Bottom of the lowest band, from local energies, in a base-centred monoclinic lattice with space group Cc

A particle in the infinite continuum has H = −∇² + V, where

V = 0.8 C₁ + 0.5 C₂ + 0.3 C₃
C₁ = cos x cos y
C₂ = sin(x − z) sin y
C₃ = sin 2x

The coordinates are the phases bᵢ·r of the conventional cell's reciprocal basis, so ∇² = ∂x² + 0.5∂x∂z + 1.25∂y² + 1.5∂z², with energies in units of ħ²b₁²/2m. Reciprocal vectors G = (h, j, l) have integer entries with h + j even, and |G|² = h² + 0.5hl + 1.25j² + 1.5l². Bound the least energy E₀, which is measured from V's mean.

Bounds are rounded outwards (lower ones down, upper ones up). Percentages come from the printed numbers.

Term by term V ≥ −(0.8×1 + 0.5×1 + 0.3×1) = −1.6, and subdividing the cell proves V ≥ v = −1.12. To improve on E₀ ≥ −1.12, write H = (∇ + ∇S)†·(∇ + ∇S) + ε, with S real and periodic. Here ε = V + ∇²S − |∇S|² is the local energy of exp(−S). The first term is nonnegative and annihilates exp(−S), so min ε ≤ E₀ ≤ max ε (Barta).

Build S from C₁, C₂ and C₃. Each symmetrized wave C below has −∇²C = tC, so its coefficient in ∇Cᵢ·∇Cⱼ is that in CᵢCⱼ times (tᵢ + tⱼ − t)/2.

wave | t | size at most
C₁ | 2.25 | 1
C₂ | 3.25 | 1
C₃ | 4 | 1
C₄ = sin x cos y | 2.25 | 1
C₅ = cos 2x | 4 | 1
C₆ = cos(x + z) sin y | 4.25 | 1
C₇ = cos 2y | 5 | 1
C₈ = sin 2y sin z | 6.5 | 1
C₉ = cos(2x − 2z) | 8 | 1
C₁₀ = cos 2x cos 2y | 9 | 1
C₁₁ = sin(2x − z) sin 2y | 9.5 | 1
C₁₂ = sin 3x cos y | 10.25 | 1
C₁₃ = cos(3x − z) sin y | 10.25 | 1
C₁₄ = cos(2x − 2z) cos 2y | 13 | 1
C₁₅ = cos 4x | 16 | 1

C₁² = 1/4 + (1/4) C₅ + (1/4) C₇ + (1/4) C₁₀, so |∇C₁|² = 9/16 + (1/16) C₅ − (1/16) C₇ − (9/16) C₁₀
C₁C₂ = −(1/4) C₈ + (1/4) C₁₁, so ∇C₁·∇C₂ = (1/8) C₈ − (1/2) C₁₁
C₁C₃ = (1/2) C₄ + (1/2) C₁₂, so ∇C₁·∇C₃ = C₄ − C₁₂
C₂² = 1/4 − (1/4) C₇ − (1/4) C₉ + (1/4) C₁₄, so |∇C₂|² = 13/16 − (3/16) C₇ + (3/16) C₉ − (13/16) C₁₄
C₂C₃ = (1/2) C₆ − (1/2) C₁₃, so ∇C₂·∇C₃ = (3/4) C₆ + (3/4) C₁₃
C₃² = 1/2 − (1/2) C₁₅, so |∇C₃|² = 2 + 2 C₁₅

For S = s₁C₁ + s₂C₂ + s₃C₃, ε has mean −0.5625 s₁² − 0.8125 s₂² − 2 s₃², and its terms include C₁ times 0.8 − 2.25 s₁, C₂ times 0.5 − 3.25 s₂ and C₃ times 0.3 − 4 s₃.

The coefficients 16/45, 2/13 and 0.075 would make ∇²S cancel V. Tuned for a term-by-term estimate, S = 0.35 C₁ + 0.15 C₂ + 0.075 C₃ gives
ε = −0.0984375 + 0.0125 C₁ + 0.0125 C₂ − 0.0525 C₄ − 0.00765625 C₅ − 0.016875 C₆ + 0.011875 C₇ − 0.013125 C₈ − 0.00421875 C₉ + 0.06890625 C₁₀ + 0.0525 C₁₁ + 0.0525 C₁₂ − 0.016875 C₁₃ + 0.01828125 C₁₄ − 0.01125 C₁₅.
The waves add up to at most 0.3516 in size, so E₀ ≥ −0.451.

Tuned for the true minimum, S = 0.29 C₁ + 0.14 C₂ + 0.072 C₃ gives
ε = −0.07359925 + 0.1475 C₁ + 0.045 C₂ + 0.012 C₃ − 0.04176 C₄ − 0.00525625 C₅ − 0.01512 C₆ + 0.00893125 C₇ − 0.01015 C₈ − 0.003675 C₉ + 0.04730625 C₁₀ + 0.0406 C₁₁ + 0.04176 C₁₂ − 0.01512 C₁₃ + 0.015925 C₁₄ − 0.010368 C₁₅.
At (π/2, 0, 0), ε ≈ −0.213, and subdivision proves −0.235 ≤ ε ≤ 0.16 everywhere.

Since min ε is concave in S, it can be maximized numerically, and then proved by subdivision. The listed waves join S in order of their terms' sizes in the last ε above. The shortfall is measured from the upper end of −0.10007 ≤ E₀ ≤ −0.10006, which Ritz's method and a Schur complement give in 484 fully symmetric functions (the ground state is positive, so it has that symmetry).

waves in S | rounded coefficients of C₁, C₂, C₃ | E₀ ≥ | relative shortfall | time
C₁, C₂ and C₃ | 0.28, 0.14, 0.071 | −0.234 | 134% | 0.1 s
+ C₄, C₁₀ | 0.32, 0.14, 0.067 | −0.192 | 92% | 0.1 s
+ C₁₁, C₁₂, C₁₄ | 0.34, 0.15, 0.070 | −0.151 | 51% | 0.2 s
+ C₅, C₆, C₇, C₈, C₉, C₁₃, C₁₅ | 0.34, 0.15, 0.075 | −0.116 | 16% | 1.9 s
+ 15 more from the previous row's ε | 0.35, 0.15, 0.074 | −0.1087 | 8.6% | 4.5 s

Add one wave to C₁, C₂ and C₃ and optimize again, for six of the twelve others. C₄ with a rounded coefficient of −0.0084 gives E₀ ≥ −0.223 (removing 8.2% of the shortfall), C₁₀ with 0.0048 gives −0.216 (13%) and C₁₂ with 0.0021 gives −0.222 (9.0%). C₆, C₁₁ and C₁₄ each remove little or nothing.

Second-order perturbation theory gives −0.8²×(1/4)/2.25 − 0.5²×(1/4)/3.25 − 0.3²×(1/2)/4 ≈ −0.1016, which is provably too low, by about 1.5% of |E₀|.